Two strictly correlated electrons in a double dot

In the continuous plane, the density ρ is a sum of normalized Gaussians ∝ exp(−a|r − R|²) with centres R on the z axis: weight 1.25 with a = 1 at z = 0 and weight 0.75 with a = 2 at z = 2. At distance d the two electrons repel with 1/d. V is the least mean repulsion of any plan, a joint distribution of their positions with density ρ.

Bounds on V are rounded outwards (lower ones down, upper ones up). Percentages come from the printed numbers.

Let s be the distance from the z axis. Each electron has ⟨z⟩ = 0.75, a variance of 1.344 in z, and ⟨s²⟩ = 0.4063. The mean d² is at most 4(1.344 + 0.4063), which would need a fixed centre of mass. As 1/d is falling and convex in d², V ≥ 0.377, which misses by 9.7% of V (in percentages, the best upper bound below stands for V). Independent electrons would repel by 1.01 (uncertified).

Putting them on opposite sides of the axis keeps ρ and maximizes d² = (z − z′)² + (s + s′)², which leaves a transport problem in the half-plane of (z, s). On a mesh, a plan that pairs cells gives an upper bound. A bilinear Kantorovich potential with u(r) + u(r′) ≤ 1/d everywhere gives V ≥ ∫ρu. Both allow for the curvature of 1/d, at most 2/d³, inside the cells, and for the density beyond the mesh.
cells | V ≥ | V ≤ | gap/V | time
18×6 | 0.380 | 0.424 | 11% | 0.2 s
30×10 | 0.4098 | 0.4192 | 2.3% | 0.5 s
48×16 | 0.41522 | 0.41792 | 0.65% | 3 s
72×24 | 0.41646 | 0.41751 | 0.25% | 23 s
108×36 | 0.41688 | 0.41733 | 0.11% | 240 s

Moving the dots, with their shapes fixed (72×24 cells):
centres | V ≥ | V ≤
0, 0.5 | 0.6136 | 0.6161
0, 1 | 0.5525 | 0.5546
0, 3 | 0.3272 | 0.3280

The rest is uncertified, from the finest mesh. For an electron at a given z, the table has the density per unit length, the mean number to its left, its partner's mean position and distance, u on and off the axis, and half the Hartree potential on the axis, which an independent partner would give. Only the potentials' slopes are comparable.
z | per length | number to the left | partner's z | distance | u, s = 0 | u, s = 0.5 | ½v_H
−1 | 0.26 | 0.10 | 1.3 | 2.5 | 0.128 | 0.116 | 0.84
−0.5 | 0.55 | 0.30 | 1.7 | 2.4 | 0.210 | 0.195 | 1.13
0 | 0.71 | 0.63 | 1.9 | 2.4 | 0.294 | 0.275 | 1.30
0.5 | 0.56 | 0.95 | 1.8 | 2.4 | 0.378 | 0.347 | 1.25
1 | 0.34 | 1.17 | −0.6 | 2.3 | 0.353 | 0.316 | 1.15
1.5 | 0.44 | 1.35 | −0.6 | 2.4 | 0.272 | 0.246 | 1.23
2 | 0.61 | 1.62 | −0.2 | 2.4 | 0.190 | 0.171 | 1.28
2.5 | 0.36 | 1.88 | 0.2 | 2.4 | 0.105 | 0.090 | 1.01

The plan has a correlation coefficient of −0.62 along the axis and −0.77 across it. Its mean d² is 5.781, against the limit of 7.00, and d has mean 2.402 and spread 0.11. With 1.17 electrons below z = 1, both lie on one side of it with probability 0.17; the least possible is 0.17, and independence gives 0.51.